Concavity between exact solutions for a linear rotor in an axial field

(a) A linear rotor has H = L² + V with V = −(17/2) cos θ − cos²θ, in units of its rotational constant. E₀ is its lowest energy with L_z = 2. Enclose E₀ using nearby potentials whose lowest states are known in closed form.
(b) As in (a), with V = −(51/4) cos θ − (9/4) cos²θ.

Bounds, including those on roots, are rounded outwards (lower ones down, upper ones up). Gaps and percentages come from the rounded numbers as printed.

(a) Writing ψ = f(θ) sin²θ e^(2iϕ) turns H into −∇² + V on f, where ∇²f = f″ + 5f′ cot θ, with weight sin⁵θ, and V gains the constant 6. With c = cos θ ∈ [−1, 1] and the constant 6 included, V = −c² − 17c/2 + 6.

Let λ be the coefficient of c in V, here −17/2. The lowest level E(λ) is a minimum of linear functions, so it is concave. With φ = e^c,
  Hφ = [(λ + 6)c + 5]φ
  H(cφ) = [(λ + 8)c² + 11c − 2]φ
  H(c²φ) = [(λ + 10)c³ + 19c² − 4c − 2]φ
  H(c³φ) = [(λ + 12)c⁴ + 29c³ − 6c² − 6c]φ
At λ = −2N − 6, H keeps polynomials of degree N in c, times φ. The N + 1 eigenfunctions so found have at most N nodes in 0 < θ < π, so they are the lowest.

N = 0, λ = −6: E = 5.

N = 1, λ = −8: the matrix [[5, −2], [−2, 11]] has the characteristic polynomial E² − 16E + 51, with lowest root 8 − √13, between 4.3944 and 4.3945.

N = 2, λ = −10: the matrix [[5, −2, −2], [−4, 11, −4], [0, −2, 19]] has the characteristic polynomial E³ − 35E² + 343E − 837, with lowest root between 3.6713 and 3.6714.

N = 3, λ = −12: the matrix [[5, −2, −2, 0], [−6, 11, −4, −6], [0, −4, 19, −6], [0, 0, −2, 29]] has the characteristic polynomial E⁴ − 64E³ + 1334E² − 10048E + 19225, with lowest root between 2.852 and 2.8521.

The chord from N = 1 to 2 lies under the curve, so E₀ ≥ (3/4)(4.3944) + (1/4)(3.6713) ≥ 4.2136. The chord from N = 3 to 2, continued, lies over it: E₀ ≤ (7/4)(3.6714) − (3/4)(2.852) ≤ 4.286. The chord from N = 0 to 1, continued, lies over it: E₀ ≤ (5/4)(4.3945) − (1/4)(5) ≤ 4.2432.

A trial state does better. Take f = 1 + 3c/2 + c², so that f′ = (−2c − 3/2) sin θ. Averaging over the normalized measure, ⟨cⁿ⁺²⟩/⟨cⁿ⟩ = (n + 1)/(n + 7) and odd moments vanish, so ⟨c²⟩ = 1/7, ⟨c⁴⟩ = 1/21 and ⟨c⁶⟩ = 5/231. Then
  norm = ⟨c⁴ + 3c³ + 17c²/4 + 3c + 1⟩ = 1/21 + 17/28 + 1 = 139/84
  kinetic = ⟨−4c⁴ − 6c³ + 7c²/4 + 6c + 9/4⟩ = −4/21 + 1/4 + 9/4 = 97/42
  potential = ⟨−c⁶ − 23c⁵/2 − 95c⁴/4 − 169c³/8 − c² + 19c/2 + 6⟩ = −5/231 − 95/84 − 1/7 + 6 = 207/44
and E₀ ≤ (97/42 + 207/44)/(139/84) = 6481/1529 < 4.2388.

So 4.2136 ≤ E₀ ≤ 4.2388, a gap of 0.18% of the height above the bottom of the well (13.7). Numerically (uncertified) E₀ ≈ 4.22378. On the same scale the lower bound misses it by 0.074%, and the upper bounds 4.2860, 4.2432 and 4.2388 by 0.45%, 0.14% and 0.11%.

(b) With c = cos θ ∈ [−1, 1] and the constant 6 included, V = −9c²/4 − 51c/4 + 6.

Let λ be the coefficient of c in V, here −51/4. With φ = e^(3c/2),
  Hφ = [(λ + 9)c + 15/4]φ
  H(cφ) = [(λ + 12)c² + 39c/4 − 3]φ
  H(c²φ) = [(λ + 15)c³ + 71c²/4 − 6c − 2]φ
  H(c³φ) = [(λ + 18)c⁴ + 111c³/4 − 9c² − 6c]φ
At λ = −3N − 9, H keeps polynomials of degree N in c, times φ.

N = 0, λ = −9: E = 15/4.

N = 1, λ = −12: the matrix [[15/4, −3], [−3, 39/4]] has the characteristic polynomial E² − 27E/2 + 441/16, with lowest root 27/4 − 3√2, between 2.5073 and 2.5074.

N = 2, λ = −15: the matrix [[15/4, −3, −2], [−6, 39/4, −6], [0, −3, 71/4]] has the characteristic polynomial E³ − 125E²/4 + 3843E/16 − 14463/64, with lowest root between 1.09 and 1.0901.

N = 3, λ = −18: the matrix [[15/4, −3, −2, 0], [−9, 39/4, −6, −6], [0, −6, 71/4, −9], [0, 0, −3, 111/4]] has the characteristic polynomial E⁴ − 59E³ + 8427E²/8 − 85923E/16 − 690255/256, with lowest root between −0.4596 and −0.4595.

The chord from N = 1 to 2 lies under the curve, so E₀ ≥ (3/4)(2.5073) + (1/4)(1.09) ≥ 2.1529. The chord from N = 3 to 2, continued, lies over it: E₀ ≤ (7/4)(1.0901) − (3/4)(−0.4596) ≤ 2.2524. The chord from N = 0 to 1, continued, lies over it: E₀ ≤ (5/4)(2.5074) − (1/4)(3.75) ≤ 2.1968.

A rough trial state does no better. Take f = 1 + 5c/2 + 2c², so that f′ = (−4c − 5/2) sin θ. Averaging over the normalized measure, ⟨cⁿ⁺²⟩/⟨cⁿ⟩ = (n + 1)/(n + 7) and odd moments vanish, so ⟨c²⟩ = 1/7, ⟨c⁴⟩ = 1/21 and ⟨c⁶⟩ = 5/231. Then
  norm = ⟨4c⁴ + 10c³ + 41c²/4 + 5c + 1⟩ = 4/21 + 41/28 + 1 = 223/84
  kinetic = ⟨−16c⁴ − 20c³ + 39c²/4 + 20c + 25/4⟩ = −16/21 + 39/28 + 25/4 = 289/42
  potential = ⟨−9c⁶ − 147c⁵/2 − 2025c⁴/16 − 1311c³/16 − 9c²/2 + 69c/4 + 6⟩ = −15/77 − 675/112 − 9/14 + 6 = −1065/1232
and E₀ ≤ (289/42 − 1065/1232)/(223/84) = 22237/9812 < 2.2664.

So 2.1529 ≤ E₀ ≤ 2.1968, a gap of 0.26% of the height above the bottom of the well (17.2). Numerically (uncertified) E₀ ≈ 2.16746. On the same scale the lower bound misses it by 0.085%, and the upper bounds 2.2524, 2.1968 and 2.2664 by 0.49%, 0.17% and 0.58%.